Is there a gap in a qubit chain with the moves 0001 ↔ 0010 and 0110 ↔ 1001?

Each site of an infinite chain has the states |0⟩, |1⟩, and H = Σhᵢ, where hᵢ acts on 4 consecutive sites as P₁ + 3P₂ + (1/2)P₃, with orthogonal projectors on
P₁: 2|0001⟩ − |0010⟩
P₂: 2|0110⟩ − 3|1001⟩
P₃: |1000⟩
Bound Δ, the infimum of the positive spectrum over all finite defects and domain walls between zero-energy states.

All bounds are rounded outwards (lower ones down, upper ones up).

The moves conserve the count N(1). Up to period 3, the repeating patterns on which no term acts are 0, 1 and 01.

Upper bounds. H maps a finite defect in such patterns only to other shapes and positions of it, and any positive level among these is at least Δ. A search of hundreds of defects for low levels gave these examples:
- …111 000 111…, …111 0010 111…, …111 01100 111… and …111 010110 111… form a closed class, which stays in place. On it 130H = [[169,−52,0,0], [−52,296,−180,0], [0,−180,390,−180], [0,0,−180,120]]. Here the lowest level is at most 0.008847, a root of 1690x⁴ − 12675x³ + 26647x² − 16512x + 144.
- …111 00011110 111…, …111 00101110 111…, …111 011001110 111…, …111 010110110 111… and …111 01011100 111… form a closed class, which stays in place. On it 130H = [[169,−52,0,0,0], [−52,296,−180,0,0], [0,−180,390,−180,0], [0,0,−180,240,−180], [0,0,0,−180,270]]. Here the lowest level is at most 0.006951.
- …111 0011100 111… belongs to a closed class of 7 shapes, which stays in place. Here the lowest level is at most 0.005853.
- …111 001101 1010… reaches more than 1000 shapes. Keeping 3, 10, 40, 200, 1000 of them, always adding the narrowest neighbour (widths up to 7, 11, 19, 41, 91), and minimizing ⟨H²⟩/⟨H⟩, which ignores zero modes, gives Δ ≤ 1.82, 0.818, 0.201, 0.00566, 0.00561.

On 5 sites, h₁+h₂ splits the strings on which it acts into connected classes:
00001 00010 00100: [[4,−2,0], [−2,5,−2], [0,−2,1]]/5, eigenvalues 0, 3/5, 7/5
00011 00101: [[4,−2], [−2,1]]/5, eigenvalues 0, 1
00110 01001 (and 2 more with this spectrum): [[12,−18], [−18,27]]/13, eigenvalues 0, 3
01000 (and 2 more with this spectrum): 1/2
01100 10001 10010: [[120,0,−180], [0,169,−52], [−180,−52,296]]/130, characteristic polynomial 130x³ − 585x² + 544x − 12, eigenvalues 0.0226, 1.28, 3.20

On 7 sites, h₁+h₂+h₃+h₄ has these lowest classes:
the 9 strings connected to 0000011: eigenvalues 0.00577, 0.364, 0.517, 0.825, …
0001110 0010110 0011001 0100011 0100101: [[104,−52,0,0,0], [−52,146,−180,0,0], [0,−180,390,0,−180], [0,0,0,169,−52], [0,0,−180,−52,296]]/130, eigenvalues 0.00766, 0.837, 1.20, 1.99, …
0101100 0110001 0110010 1000011 1000101 1000110 1001001 1001010: [[120,0,−180,0,0,0,0,0], [0,289,−52,0,0,0,−180,0], [−180,−52,416,0,0,0,0,−180], [0,0,0,169,−52,0,0,0], [0,0,0,−52,195,0,−52,0], [0,0,0,0,0,289,−180,−52], [0,−180,0,0,−52,−180,566,0], [0,0,−180,0,0,−52,0,296]]/130, eigenvalues 0.0295, 0.860, 1.09, 1.75, …
0101101 0110011 1000111 1001011 (and 2 more with this spectrum): [[120,−180,0,0], [−180,390,0,−180], [0,0,169,−52], [0,−180,−52,296]]/130, characteristic polynomial 1690x⁴ − 12675x³ + 26647x² − 16512x + 144, eigenvalues 0.00885, 1.13, 1.91, 4.45
1101100 1110001 1110010: [[120,0,−180], [0,169,−52], [−180,−52,296]]/130, characteristic polynomial 130x³ − 585x² + 544x − 12, eigenvalues 0.0226, 1.28, 3.20

Lower bounds. Let εₘ be the least nonzero level of m consecutive terms with open ends. Terms more than 3 apart commute, so their products are ≥ 0, and ‖h‖ ≤ 3. Squaring the block and adding its translates, as Knabe did, then gives Δ ≥ (mεₘ − 3² × 3)/(m − 3), which no length below makes positive. A semidefinite program also looks for a γ for which H² − γH splits into positive m-term pieces and positive distant products, so Δ ≥ γ.
m | largest matrix | εₘ ≥ | in the class of | unknowns in the program | γ | seconds
4 | 9 | 0.00577 | 0000011 | 65 | fails (≈ −0.39) | 0.04
5 | 14 | 0.000272 | 00000111 | 219 | fails (≈ −0.048) | 0.08
6 | 28 | 0.000272 | 000001111 | 703 | fails (≈ −0.018) | 0.3
7 | 48 | 0.000272 | 0000011111 | 2249 | fails (≈ −0.0052) | 3
8 | 90 | 0.000272 | 00000111111 | 7316 | fails (≈ −0.0018) | 60
9 | 165 | 0.000272 | 000001111110 | – | not run | 0.2

So Δ ≤ 0.00561, and none of these lower bounds is positive.